Weighted cluster bounds for the Hubbard model on a chain with four-rings, hexagons and five sites per cell at n = 1

Spin-½ electrons move on an infinite one-dimensional lattice with sites A, B, C, D and E in each cell. Each cell's bonds, with the far end's cell offset in brackets, are of four types:
  α: A–B
  β: A–C, A–E(1)
  γ: B–E, B–C(1)
  δ: D–E, D–C(1)
Coordination numbers are 3 for A, B, C and E, and 2 for D.

  H = −Σ_bonds t T_ij + Σ_sites (U/2) q_i²,

with T_ij = Σ_σ (c†_iσ c_jσ + h.c.) and q_i = n_i − 1. Here t = 1 and U = 4. There is n = 1 electron per site, and e is the ground-state energy per site. How well do clusters of 2 to 8 sites, and stars, bound e from below?

Bounds are rounded outwards (lower ones down, upper ones up), and levels are rounded down unless marked “about”. Unless stated otherwise, gaps and percentages come from the printed numbers.

Single bonds. Sharing each site's terms equally among its bonds writes H as a sum of two-site operators h.
  α, 1 per cell (1 = A, 2 = B): h = −T_12 + (2/3)(q_1² + q_2²). With N = 0 to 4 electrons the lowest levels are 4/3, −1/3, 2/3 − (2/3)√10 ≥ −1.4416, −1/3 and 4/3.
  β, 2 per cell (1 = A, 2 = C): the same h as α.
  γ, 2 per cell (1 = B, 2 = E): the same h as α.
  δ, 2 per cell (1 = D, 2 = E): h = −T_12 + q_1² + (2/3) q_2². The levels are 5/3, 5/6 − (1/6)√37 ≥ −0.1805, −4/3, 5/6 − (1/6)√37 ≥ −0.1805 and 5/3.
The minima add, so e ≥ [−1.4416 + 2 × (−1.4416) + 2 × (−1.4416) + 2 × (−1.3334)]/5 ≥ −1.9750.

Stars. Give each site its own terms and half of each of its bonds. Its neighbours then enter through a single orbital 2, with hopping ½√(Σt²).
  A: Σt² = 3 × 1², so h = −√0.75 T_12 + 2 q_1², with lowest level −1 at N = 2.
  B: Σt² = 3 × 1², so h = −√0.75 T_12 + 2 q_1², with lowest level −1 at N = 2.
  C and E: Σt² = 3 × 1², so h = −√0.75 T_12 + 2 q_1², with lowest level −1 at N = 2.
  D: Σt² = 2 × 1², so h = −√0.5 T_12 + 2 q_1², with lowest level 1 − √3 ≥ −0.7321 at N = 2.
So e ≥ [−1.0000 − 1.0000 + 2 × (−1.0000) − 0.7321]/5 ≥ −0.9465.

Upper bounds come from trial states. Uncorrelated sites, filled at random so as to minimize just the on-site terms, have energy 0. A Hartree–Fock state in a doubled cell (local spins up to 0.41, hardly any net spin) gives e ≤ −0.6113. Matrix-product states of bond dimension 16, 40 and 100 give e ≤ −0.6437, −0.6797 and −0.6876. A gap is the distance from a lower bound to −0.6876, relative to the energy 0.6876 gained over the uncorrelated sites.

Anderson's clusters. Averaging a ground state over the lattice's symmetries keeps its energy and gives equivalent terms equal means. The equivalent sites are C ~ E. So if a cluster operator h has the same total coefficient, for each type of term, as one cell of H, then 5e = ⟨h⟩, which is at least the lowest level λ of h over all sectors of particle number and Sᶻ. Particle–hole symmetry makes a chemical potential unnecessary. A cluster's means refer to the lowest state of h, or to a mixture if there are several. Several clusters (I, II, …) may share h, and then their λ add. In equal sharing, each of them counts once for every symmetric copy that it has per cell. The table gives the lower bound on e when each total is shared equally, and when the shares are optimized. Sites are named by position, so B1 is site B of cell 1.
row | sites | shape | bonds | largest sector | equal weights | optimized | gap | seconds
(a) | A0 B0 E0; A0 D1 E1; B0 D0 E0 | path; path; path | 1α 1γ; 1β 1δ; 1γ 1δ | 9 | −1.3590 | −1.2817 | 86% | 0.1
(b) | B0 D0 E0; A0 B0 C0; D0 E0 C1 | path; path; path | 1γ 1δ; 1α 1β; 2δ | 9 | −1.4149 | −1.2958 | 88% | 0.1
(c) | A0 B1 D1 E1; A0 B0 E0 C1; A0 B0 C0 E1 | star; star; star | 1β 1γ 1δ; 1α 2γ; 1α 2β | 36 | −1.1154 | −0.9364 | 36% | 0.2
(d) | A0 B0 D0 A1 C1; A0 B0 D0 E0 C1; A0 B0 C0 E0 E1 | tree; 4-ring, one dangling site; tree | 1α 1β 1γ 1δ; 1α 2γ 2δ; 1α 2β 1γ | 100 | −1.0822 | −0.8572 | 25% | 1
(e) | A0 B0 D0 A1 C1; A0 B0 D0 E0 C1; A0 B0 C0 D1 E1 | tree; 4-ring, one dangling site; tree | 1α 1β 1γ 1δ; 1α 2γ 2δ; 1α 2β 1δ | 100 | −1.0341 | −0.8526 | 24% | 1
(f) | A0 B0 D0 E0 A1 C1; A0 B0 C0 D0 E0 E1 | 4-ring, two dangling sites; tree | 1α 1β 2γ 2δ; 1α 2β 1γ 1δ | 400 | −1.0013 | −0.8166 | 19% | 2
(g) | A0 B0 D0 E0 A1 C1; A0 B0 C0 B1 D1 E1 | 4-ring, two dangling sites; tree | 1α 1β 2γ 2δ; 1α 2β 1γ 1δ | 400 | −0.9751 | −0.8094 | 18% | 2
(h) | A0 B0 D0 E0 A1 C1 E1; A0 B0 C0 D0 E0 C1 E1 | 4-ring, three dangling sites; 4-ring, three dangling sites | 1α 2β 2γ 2δ; 1α 2β 2γ 2δ | 1225 | −0.9114 | −0.8050 | 17% | 4
(i) | A0 B0 C0 D0 E0 A1 C1 E1 | 4-ring, four dangling sites | 1α 3β 2γ 2δ | 4900 | −0.8557 | −0.7802 | 13% | 11
Optimized, (e) with 5 sites beats every equal-weight row.

Number the sites as listed, from 1. Row (a) has bonds α 12, γ 23 in I, β 13, δ 23 in II and γ 13, δ 23 in III. Its optimized weights round to
  h on I = −T_12 − 1.46 T_23 − 0.1 q_1² + 2.23 q_2² + 0.61 q_3².
  h on II = −2 T_13 − 1.39 T_23 + 2.1 q_1² + 2.22 q_3² + 1.05 q_2².
  h on III = −0.54 T_13 − 0.61 T_23 − 0.23 q_1² + 1.17 q_3² + 0.95 q_2².
With 0, 1, 2, … electrons the lowest levels are about 2.74, −0.57, −2.408, −2.409, −2.408, −0.57, 2.74 on I; 5.37, 0.90, −2.24, −3.015, −2.24, 0.90, 5.37 on II; 1.89, 0.12, −0.989, −0.985, −0.989, 0.12, 1.89 on III. The proved minima give e ≥ [−2.4086 − 3.0149 − 0.9890]/5 = −1.2825. A separate certificate, not shown, has less rounded coefficients, and its own minima over all particle numbers give −1.2817.

Row (d) has bonds α 12, β 45, γ 25, δ 35 in I, α 12, γ 24 25, δ 34 35 in II and α 12, β 13 15, γ 24 in III. Its optimized weights round to
  h on I = −0.02 T_12 − 0.52 T_45 − 0.43 T_25 − 0.47 T_35 − 0.01 q_1² + 0.01 q_4² + 0.11 q_2² + 2.28 q_5² + 0.13 q_3².
  h on II = −0.34 T_12 − 1.54(T_24 + T_25)/2 − 1.53(T_34 + T_35)/2 − 0.08 q_1² + 1.76 q_2² + 1.14(q_4² + q_5²)/2 + 1.87 q_3².
  h on III = −0.64 T_12 − 1.48(T_13 + T_15)/2 − 0.03 T_24 + 2.08 q_1² + 0.13 q_2² + 0.59(q_3² + q_5²)/2 − 0.01 q_4².
The levels are about 2.52, −0.03, −0.70, −0.786, −0.823, −0.824, −0.823, −0.786, −0.70, −0.03, 2.52 on I; 4.69, 1.83, −0.62, −1.56, −1.988, −1.988, −1.988, −1.56, −0.62, 1.83, 4.69 on II; 2.79, 0.09, −1.15, −1.35, −1.473, −1.475, −1.473, −1.35, −1.15, 0.09, 2.79 on III. The proved minima give e ≥ [−0.8244 − 1.9882 − 1.4750]/5 ≥ −0.8576. A separate certificate with less rounded coefficients gives −0.8572.

Row (e) has bonds α 12, β 45, γ 25, δ 35 in I, α 12, γ 24 25, δ 34 35 in II and α 12, β 13 15, δ 45 in III. Its optimized weights round to
  h on I = −0.01 T_12 − 0.35 T_45 − 0.3 T_25 − 0.31 T_35 − 0.01 q_1² + 0.01 q_4² + 0.07 q_2² + 1.55 q_5² + 0.09 q_3².
  h on II = −0.37 T_12 − 1.7(T_24 + T_25)/2 − 1.59(T_34 + T_35)/2 − 0.08 q_1² + 1.87 q_2² + 1.27(q_4² + q_5²)/2 + 1.94 q_3².
  h on III = −0.62 T_12 − 0.75 T_13 − 0.9 T_15 − 0.1 T_45 + 2.08 q_1² + 0.06 q_2² + 0.26 q_3² + 0.92 q_5² − 0.03 q_4².
The levels are about 1.71, −0.02, −0.47, −0.531, −0.556, −0.551, −0.556, −0.531, −0.47, −0.02, 1.71 on I; 5.00, 1.95, −0.65, −1.66, −2.136, −2.138, −2.136, −1.66, −0.65, 1.95, 5.00 on II; 3.29, 0.44, −1.14, −1.48, −1.568, −1.574, −1.568, −1.48, −1.14, 0.44, 3.29 on III. The proved minima give e ≥ [−0.5556 − 2.1382 − 1.5739]/5 ≥ −0.8536. A separate certificate with less rounded coefficients gives −0.8526.

Row (f) has bonds α 12, β 56, γ 24 26, δ 34 36 in I and α 12, β 13 16, γ 25, δ 45 in II. In its certificate, h is the sum over rows of the coefficient times the average of the operators.
operators | equal share | mean at equal shares (uncertified) | optimized coefficient, rounded
T_ij on α bonds, total −1:
  I: T_12 | 1/2 | 1.35 | −0.32
  II: T_12 | 1/2 | 0.63 | −0.68
T_ij on β bonds, total −2:
  I: T_56 | 1/3 | 1.56 | −0.58
  II: T_13, T_16 | 2/3 | 1.20 | −1.42
T_ij on γ bonds, total −2:
  I: T_24 | 1/3 | 0.79 | −0.8
  I: T_26 | 1/3 | 0.60 | −1.17
  II: T_25 | 1/3 | 1.13 | −0.03
T_ij on δ bonds, total −2:
  I: T_34 | 1/3 | 1.31 | −0.73
  I: T_36 | 1/3 | 0.68 | −1.27
  II: T_45 | 1/3 | 1.26 | 0
q_i² on A, total 2:
  I: q_1² | 1/3 | 0.19 | −0.12
  I: q_5² | 1/3 | 0.26 | −0.12
  II: q_1² | 1/3 | 0.34 | 2.24
q_i² on B, total 2:
  I: q_2² | 1/2 | 0.28 | 1.79
  II: q_2² | 1/2 | 0.21 | 0.21
q_i² on C and E, total 4:
  I: q_4² | 1/5 | 0.28 | 0.72
  I: q_6² | 1/5 | 0.33 | 3.02
  II: q_3², q_6² | 2/5 | 0.19 | 0.27
  II: q_5² | 1/5 | 0.29 | −0.01
q_i² on D, total 2:
  I: q_3² | 1/2 | 0.25 | 2
  II: q_4² | 1/2 | 0.18 | 0
The levels are about 7.29, 2.85, −0.40, −1.74, −2.604, −2.623, −2.628, −2.623, −2.604, −1.74, −0.40, 2.85, 7.29 on I; 2.71, −0.09, −1.23, −1.37, −1.455, −1.455, −1.455, −1.455, −1.455, −1.37, −1.23, −0.09, 2.71 on II. The proved minima give e ≥ [−2.6282 − 1.4553]/5 = −0.8167. A separate certificate with less rounded coefficients gives −0.8166. Equal weights let ⟨T_12⟩ in I exceed ⟨T_12⟩ in II by 0.72, and the optimum brings both to about 0.97.

Reweighting (f) gains 0.1847, or 59% of its gap at equal weights. By the unrounded bounds of separate runs, reweighting only T_ij gives 30% of that gain and only q_i² gives 27%.

The gap 0.1290 of (f) splits among the terms of H by the difference of their uncertified means:
term | coefficient per site | mean in the bound | in the best trial state | part of the gap
T_ij on α bonds | −0.2 | 0.9749 | 0.9309 | 0.009
T_ij on β bonds | −0.4 | 1.0661 | 0.8240 | 0.097
T_ij on γ bonds | −0.4 | 0.8148 | 0.7054 | 0.044
T_ij on δ bonds | −0.4 | 0.8482 | 0.8076 | 0.016
q_i² on A | 0.4 | 0.2834 | 0.2519 | −0.013
q_i² on B | 0.4 | 0.2393 | 0.2242 | −0.006
q_i² on C and E | 0.8 | 0.2348 | 0.2218 | −0.010
q_i² on D | 0.4 | 0.1830 | 0.1635 | −0.008

Result: −0.7802 ≤ e ≤ −0.6876, a gap of 13%. The lower bound comes from row (i), by a separate certificate that is not shown. The best mean-field energy found, −0.6113, is too high by 0.0763 to 0.1689.